Nine spin-polarized electrons on Haldane's sphere at 2l = 12 with V₁ repulsion

N = 9 spin-polarized electrons share the 13 orbitals of one Landau level on a sphere, a finite shell with l = 6. That is the value 2l = (5/3) N − 3 of the Read–Rezayi ν = 3/5 state. With n_m the number of pairs of angular momentum 2l − m (m odd), and Haldane's pseudopotentials V_m as coefficients,
H = n₁.
Bound the ground-state energy E.

After allowing for any numerical error, bounds are rounded outwards (lower ones down, upper ones up), and the certificate's constant down. Gaps come from the printed numbers.

The 6 numbers n_m ≥ 0 sum to 36. Spread evenly over the pair states they give 10.61538, the mean energy of all 715 states. The occupations 0111110011110 of the L_z orbitals give E ≤ 9.41992. An unrestricted determinant (60 ms) gives E ≤ 9.09181. The best vector in 43 occupation states (10 ms) gives E ≤ 8.84616. Gaps to the best upper bound are given as shares of the 1.76922 gained below that mean.

Minimizing ⟨H⟩ over mean n_m, under conditions that every state obeys, bounds E from below. The rank-k density multipole has the square G_k = 9 + 2 Σ R_k(m) n_m ≥ 0, where the 6j symbol in R_k(m) = 13(−1)^m{6 6 12−m; 6 6 k} makes it a polynomial in x = (12 − m)(13 − m)/84 − 1: R₁ = x, R₂ = (84 x² + x − 28)/55. The four holes form h_m = n_m − (5/13) w_m ≥ 0 pairs in a channel of w_m states, so n₁ ≥ 115/13, n₃ ≥ 95/13, n₅ ≥ 75/13 and so on.
The G_k with k ≤ 1 leave the bound at the trivial 0.
With G₁ and G₂ alone, the minimum 3.26373 has n₁ = 297/91, n₃ = 171/7 and n₁₁ = 108/13, where R₂ ≈ 0, −0.500, 0.929 and G₁ = G₂ = 0. Dually, with rounded multipliers, every V_m ≥ 0.3405 + 1.1538 R₁ + 0.8462 R₂, and Σ R_k n_m ≥ −4.5, so E ≥ 36·0.3405 − 4.5·2.0000 ≥ 3.25800.
With G₁, …, G₃ alone, the minimum 6.05462 has n₁ ≈ 6.05462, n₃ ≈ 17.63, n₇ = 319/51 and n₉ = 473/78, where R₃ ≈ −0.393, −0.143, 0.325, −0.269 and G₁ = G₂ = G₃ = 0. Dually, again with rounded multipliers, every V_m ≥ 0.4990 + 1.1732 R₁ + 1.0425 R₂ + 0.4314 R₃, so E ≥ 36·0.4990 − 4.5·2.6471 ≥ 6.05205.
With G₁, …, G₆ alone, the minimum 6.09592 has n₁ ≈ 6.095925, n₃ ≈ 17.47, n₇ ≈ 7.15, n₉ ≈ 4.43 and n₁₁ ≈ 0.862, where R₆ ≈ −0.204, −0.166, 0.172, −0.455, 0.500 and G₁ = G₂ = G₃ = G₆ = 0.
With G₁, …, G₈ alone, the minimum 6.76483 has n₁ ≈ 6.764838, n₃ ≈ 13.80, n₅ ≈ 7.22, n₇ ≈ 2.35, n₉ ≈ 2.44 and n₁₁ ≈ 3.42, where R₈ ≈ −0.027, −0.305, −0.076, 0.178, −0.188, 0.143 and G₁ = G₂ = G₃ = G₇ = G₈ = 0.
Each row gives the bound, and the multipole that its minimum violates most, both from unrounded n_m.
conditions | E ≥ | gap | worst multipole | time
G_k, k ≤ 1 | 0.00000 | 500% | G₂ = −22 | <1 ms
G_k, k ≤ 2 | 3.26373 | 316% | G₇ = −16 | <1 ms
G_k, k ≤ 3 | 6.05462 | 158% | G₇ = −5.5 | <1 ms
G_k, k ≤ 4 | 6.05462 | 158% | G₇ = −5.5 | <1 ms
G_k, k ≤ 5 | 6.05462 | 158% | G₇ = −5.5 | <1 ms
G_k, k ≤ 6 | 6.09592 | 155% | G₇ = −8.0 | <1 ms
G_k, k ≤ 8 | 6.76483 | 118% | all ≥ 0 | <1 ms
all G_k, holes | 8.84615 | 0.00057% | all ≥ 0 | 2 ms

A rounded certificate for the full linear program subtracts
h₁
from H, leaving the constant 8.8461538 and pair energies ≥ 0.0000000. So E ≥ 0 + 8.8461538 ≥ 8.84615.

In all, 8.84615 ≤ E ≤ 8.84616.

The mean n_m at each optimum, and the structure factor from all the unrounded n_m (uncertified):
m | x | spread evenly | linear program | best trial
1 | 0.57 | 10.62 | 8.85 | 8.85
3 | 0.07 | 8.77 | 10.02 | 9.23
5 | −0.33 | 6.92 | 5.77 | 8.25
7 | −0.64 | 5.08 | 7.15 | 5.17
9 | −0.86 | 3.23 | 3.07 | 3.14
11 | −0.98 | 1.38 | 1.15 | 1.37
G_k/9 for k = 1, …, 12, linear program: 0, 0.26, 0.55, 0.37, 0.77, 0.42, 0, 0.36, 0.52, 0.24, 0.17, 0.35.
Best trial: 0.03, 0.17, 0.61, 0.57, 0.39, 0.43, 0.41, 0.30, 0.22, 0.23, 0.31, 0.34.

With the same H and other fluxes:
2l | E ≥ | E ≤
10 | 12.09090 | 12.09091
11 | 10.50000 | 10.50001
12 | 8.84615 | 8.84616
13 | 7.14285 | 7.14286
The cusp E(11) + E(13) − 2E(12) lies between −0.04947 and −0.04943, so it is negative.